15 spin-polarized fermions on Haldane's sphere at 2l = 26 with dipolar repulsion

N = 15 spin-polarized fermions share the 27 orbitals of one Landau level on a sphere, a finite shell with l = 13. That is the value 2l = (5/3) N + 1 of Jain's ν = 3/5 state. With n_m the number of pairs of angular momentum 2l − m (m odd), and Haldane's pseudopotentials V_m as coefficients,
H = 2.4299 n₁ + 0.3222 n₃ + 0.1499 n₅ + 0.0942 n₇ + 0.0682 n₉ + 0.0537 n₁₁ + 0.0448 n₁₃ + 0.0389 n₁₅ + 0.0348 n₁₇ + 0.0321 n₁₉ + 0.0302 n₂₁ + 0.029 n₂₃ + 0.0284 n₂₅.
These are the rounded values for 10/r³ in the n = 0 Landau level, with r the chord in magnetic lengths ℓ and radius √13. There is no neutralizing background. Bound the ground-state energy E.

Bounds are rounded outwards (lower ones down, upper ones up), and the certificate's constant down. Gaps come from the printed numbers.

The 13 numbers n_m ≥ 0 sum to 105. Spread evenly over the pair states they give 47.00, the mean energy of all 1.7×10⁷ states. The occupations 011110000011111110000011110 of the L_z orbitals give E ≤ 37.47. An unrestricted determinant (0.1 s) gives E ≤ 35.83. The best vector in 332,578 occupation states (43 s) gives E ≤ 32.00. Gaps to the best upper bound are given as shares of the 15.00 gained below that mean.

Minimizing ⟨H⟩ over mean n_m, under conditions that every state obeys, bounds E from below. The rank-k density multipole has the square G_k = 15 + 2 Σ R_k(m) n_m ≥ 0, where the 6j symbol in R_k(m) = 27(−1)^m{13 13 26−m; 13 13 k} makes it a polynomial in x = (26 − m)(27 − m)/364 − 1: R₁ = x, R₂ = (1092 x² + 3 x − 364)/725. The twelve holes form h_m = n_m − (1/9) w_m ≥ 0 pairs in a channel of w_m states, so n₁ ≥ 17/3, n₃ ≥ 47/9, n₅ ≥ 43/9 and so on.
With G₁ alone, the minimum 8.34 has n₇ ≈ 45.41 and n₉ ≈ 59.59, where R₁ ≈ 0.044, −0.159 and G₁ = 0. Dually, with rounded multipliers, every V_m ≥ 0.0885 + 0.1279 R₁, and Σ R_k n_m ≥ −7.5, so E ≥ 105·0.0885 − 7.5·0.1279 ≥ 8.33.
With G₁ and G₂ alone, the minimum 11.78 has n₅ ≈ 64.36, n₇ ≈ 15.01 and n₂₅ ≈ 25.63, where R₂ ≈ −0.392, −0.499, 0.984 and G₁ = G₂ = 0. Dually, again with rounded multipliers, every V_m ≥ 0.1335 + 0.2013 R₁ + 0.0966 R₂, so E ≥ 105·0.1335 − 7.5·0.2979 ≥ 11.78.
With G₁, …, G₃ alone, the minimum 16.00 has n₃ ≈ 32.75, n₅ ≈ 23.75, n₁₃ ≈ 0.767 and n₁₅ ≈ 47.74, where R₃ ≈ −0.433, −0.364, 0.441, 0.314 and G₁ = G₂ = G₃ = 0.
With G₁, …, G₄ alone, the minimum 18.39 has n₁ ≈ 0.719, n₃ ≈ 42.57, n₁₁ ≈ 38.62, n₁₃ ≈ 12.29 and n₂₅ ≈ 10.81, where R₄ ≈ −0.256, −0.338, 0.010, −0.285, 0.945 and G₁ = G₂ = G₃ = G₄ = 0.
Each row gives the bound, and the multipole that its minimum violates most, both from unrounded n_m.
conditions | E ≥ | gap | worst multipole | time
G_k, k ≤ 1 | 8.34 | 158% | G₂ = −86 | <1 ms
G_k, k ≤ 2 | 11.78 | 135% | G₃ = −84 | <1 ms
G_k, k ≤ 3 | 16.00 | 107% | G₄ = −43 | 1 ms
G_k, k ≤ 4 | 18.39 | 91% | G₁₁ = −39 | 1 ms
G_k, k ≤ 5 | 22.45 | 64% | G₁₁ = −15 | 2 ms
G_k, k ≤ 6 | 22.45 | 64% | G₁₁ = −15 | 2 ms
G_k, k ≤ 8 | 22.45 | 64% | G₁₁ = −15 | 2 ms
G_k, k ≤ 10 | 22.69 | 62% | G₁₁ = −15 | 4 ms
G_k, k ≤ 12 | 23.86 | 54% | G₁₃ = −12 | 5 ms
G_k, k ≤ 16 | 25.07 | 46% | G₂₂ = −3.7 | 10 ms
G_k, k ≤ 20 | 25.07 | 46% | G₂₂ = −3.7 | 20 ms
G_k, k ≤ 26 | 25.09 | 46% | all ≥ 0 | 20 ms
all G_k, holes | 26.92 | 34% | all ≥ 0 | 30 ms

A rounded certificate for the full linear program subtracts
0.214 G₁ + 0.177 G₂ + 0.095 G₃ + 0.027 G₄ + 0.001 G₁₄ + 0.002 G₂₂ + 1.709 h₁ + 0.008 h₇ + 0.005 h₉ + 0.001 h₁₇ + 0.003 h₁₉ + 0.003 h₂₁
from H, leaving the constant 2.00922 and pair energies ≥ 0.23649. So E ≥ 105·0.23649 + 2.00922 ≥ 26.84. The best trial state's excess of 5.16 over that sits, by unrounded values, in h₁ (86%) and G₃ (5%), with the other 9% in smaller terms. The unrounded certificate, which isn't printed, proves the stronger 26.92.

For cubic O, O†O + OO† has no three-body part, so it constrains the n_m too. Its positivity for O = a†a†a† (T1: 35 blocks up to 5×5, 80 ms) gives 27.87 (gap 28%). Adding O = a†a†a (T2: 39 blocks up to 13×13, 0.2 s) gives 30.88 (gap 7.5%). In all, 30.88 ≤ E ≤ 32.00, with the lower bound from the run with T2, whose own certificate isn't printed.

The mean n_m for m ≤ 19 at each optimum, and the structure factor from all the unrounded n_m (uncertified):
m | x | spread evenly | linear program | + T1, T2 | best trial
1 | 0.79 | 15.26 | 5.67 | 7.67 | 8.26
3 | 0.52 | 14.06 | 24.06 | 21.72 | 20.45
5 | 0.27 | 12.86 | 17.22 | 13.01 | 12.82
7 | 0.04 | 11.67 | 4.33 | 8.31 | 9.60
9 | −0.16 | 10.47 | 3.89 | 9.81 | 10.59
11 | −0.34 | 9.27 | 14.34 | 11.81 | 10.77
13 | −0.50 | 8.08 | 16.22 | 9.90 | 9.06
15 | −0.64 | 6.88 | 7.33 | 7.24 | 6.97
17 | −0.75 | 5.68 | 2.11 | 4.64 | 5.42
19 | −0.85 | 4.49 | 1.67 | 3.58 | 4.41
G_k/15 for k = 1, …, 12, linear program: 0, 0, 0, 0, 0.32, 3.15, 0.56, 0.57, 0.70, 0.66, 0.002, 0.21.
+ T1, T2: 0.00, 0.06, 0.13, 0.27, 0.55, 1.72, 1.12, 0.74, 0.52, 0.37, 0.24, 0.17.
Best trial: 0.00, 0.05, 0.18, 0.32, 0.71, 1.33, 1.16, 0.73, 0.52, 0.37, 0.27, 0.24.

Adding ⟨H⟩ ≤ 32 and extremizing each quantity proves that every ground state has 7.66 ≤ ⟨n₁⟩ ≤ 8.36, 18.90 ≤ ⟨n₃⟩ ≤ 22.26, 11.18 ≤ ⟨G₆⟩ ≤ 30.61 and G₁ ≤ 1.59. As L(L + 1) = 182 G₁, its angular momentum is L ≤ 16, out of a possible 90.